Anticommutators of three-fermion operators for the Hubbard model on a tree of five sites

The number of electrons is free. H is the hopping below for each spin, plus U(n↑ − ½)(n↓ − ½) on each site. Enclose the lowest eigenvalue E₀ for
  (a) the hopping (−c₁†c₂ − c₂†c₃ − 2c₂†c₄ − 2c₄†c₅ + h.c.), with U = 24
  (b) the hopping (−c₁†c₂ − c₂†c₃ − c₂†c₄ − 4c₄†c₅ + h.c.), with U = 8, 8, 8, 8, 24 site by site
  (c) the hopping (−c₁†c₂ − c₂†c₃ − c₂†c₄ − c₄†c₅ + h.c.), with U = 32
  (d) the hopping (−2c₁†c₂ − 2c₂†c₃ − c₂†c₄ − 3c₄†c₅ + h.c.), with U = 16, 16, 16, 32, 32 site by site

Bounds are rounded outwards (lower ones down, upper ones up). Percentages come from the rounded numbers as printed.

(a) For the annihilator χ of one site and spin, let ζ = 2n − 1 for the opposite spin there. Let η be (U/8)ζχ plus each neighbour's annihilator times a share of that bond's hopping. Then η†η + ηη† is the number r², the sum of the squared coefficients. With A = rχ + η and B = rχ − η, A†A + BB† = 2r(r + K), where K is the site's shares of the bonds plus half its interaction. So K ≥ −r. Take
  at c₁, η = 3ζc₁ − (1/2)c₂, r² = 9 + 1/4 = 37/4
  at c₂, η = 3ζc₂ − (1/2)c₁ − (1/2)c₃ − c₄, r² = 9 + 1/4 + 1/4 + 1 = 21/2
  at c₃, η = 3ζc₃ − (1/2)c₂, r² = 9 + 1/4 = 37/4
  at c₄, η = 3ζc₄ − c₂ − c₅, r² = 9 + 1 + 1 = 11
  at c₅, η = 3ζc₅ − c₄, r² = 9 + 1 = 10
Each bond's two shares add up to its hopping, so H is the sum of the K over sites and spins, and E₀ ≥ −2(√37/2 + √42/2 + √37/2 + √11 + √10) = −2√10 − 2√11 − 2√37 − √42 ≥ −31.6041.

For an upper bound, use a product of dimers, between which hopping has mean 0. A dimer with hopping t and repulsions U and U′ has the ground-state energy −√(4t² + (U + U′)²/16), and a lone electron has −U/4. Take the dimers 1–2 and 4–5, and one electron on each remaining site. Then E₀ ≤ −√(4 + 144) − √(16 + 144) − 6 = −6 − 4√10 − 2√37 ≤ −30.8146.

Hence −31.6041 ≤ E₀ ≤ −30.8146, a gap of 97% of the trial energy's depth below the level of separate atoms (at −30). Numerically (uncertified) E₀ ≈ −31.1796, so the lower bound has 54% of the slack.

(b) Take
  at c₁, η = ζc₁ − (1/2)c₂, r² = 1 + 1/4 = 5/4
  at c₂, η = ζc₂ − (1/2)c₁ − (1/2)c₃ − (1/2)c₄, r² = 1 + 1/4 + 1/4 + 1/4 = 7/4
  at c₃, η = ζc₃ − (1/2)c₂, r² = 1 + 1/4 = 5/4
  at c₄, η = ζc₄ − (1/2)c₂ − c₅, r² = 1 + 1/4 + 1 = 9/4
  at c₅, η = 3ζc₅ − 3c₄, r² = 9 + 9 = 18
So E₀ ≥ −2(√5/2 + √7/2 + √5/2 + 3/2 + 3√2) = −3 − 6√2 − 2√5 − √7 ≥ −18.6032.

Take the dimers 1–2 and 4–5, and one electron on each remaining site. Then E₀ ≤ −√(4 + 16) − √(64 + 64) − 2 = −2 − 8√2 − 2√5 ≤ −17.7858.

Hence −18.6032 ≤ E₀ ≤ −17.7858, a gap of 22% of the trial energy's depth below the level of separate atoms (at −14). Numerically E₀ ≈ −18.1311, so the lower bound has 58% of the slack.

(c) Take
  at c₁, η = 4ζc₁ − (1/2)c₂, r² = 16 + 1/4 = 65/4
  at c₂, η = 4ζc₂ − (1/2)c₁ − (1/2)c₃ − (1/2)c₄, r² = 16 + 1/4 + 1/4 + 1/4 = 67/4
  at c₃, η = 4ζc₃ − (1/2)c₂, r² = 16 + 1/4 = 65/4
  at c₄, η = 4ζc₄ − (1/2)c₂ − (1/2)c₅, r² = 16 + 1/4 + 1/4 = 33/2
  at c₅, η = 4ζc₅ − (1/2)c₄, r² = 16 + 1/4 = 65/4
So E₀ ≥ −2(√65/2 + √67/2 + √65/2 + √66/2 + √65/2) = −3√65 − √66 − √67 ≥ −40.4962.

Take the dimers 2–3 and 4–5, and one electron on each remaining site. Then E₀ ≤ −√(4 + 256) − √(4 + 256) − 8 = −8 − 4√65 ≤ −40.2490.

Hence −40.4962 ≤ E₀ ≤ −40.2490, a gap of 99% of the trial energy's depth below the level of separate atoms (at −40). Numerically E₀ ≈ −40.3555, so the lower bound has 57% of the slack.

(d) Take
  at c₁, η = 2ζc₁ − c₂, r² = 4 + 1 = 5
  at c₂, η = 2ζc₂ − c₁ − c₃ − (1/2)c₄, r² = 4 + 1 + 1 + 1/4 = 25/4
  at c₃, η = 2ζc₃ − c₂, r² = 4 + 1 = 5
  at c₄, η = 4ζc₄ − (1/2)c₂ − (3/2)c₅, r² = 16 + 1/4 + 9/4 = 37/2
  at c₅, η = 4ζc₅ − (3/2)c₄, r² = 16 + 9/4 = 73/4
So E₀ ≥ −2(√5 + 5/2 + √5 + √74/2 + √73/2) = −5 − 4√5 − √73 − √74 ≥ −31.0907.

Take the dimers 1–2 and 4–5, and one electron on each remaining site. Then E₀ ≤ −√(16 + 64) − √(36 + 256) − 4 = −4 − 4√5 − 2√73 ≤ −30.0322.

Hence −31.0907 ≤ E₀ ≤ −30.0322, a gap of 52% of the trial energy's depth below the level of separate atoms (at −28). Numerically E₀ ≈ −30.5478, so the lower bound has 51% of the slack.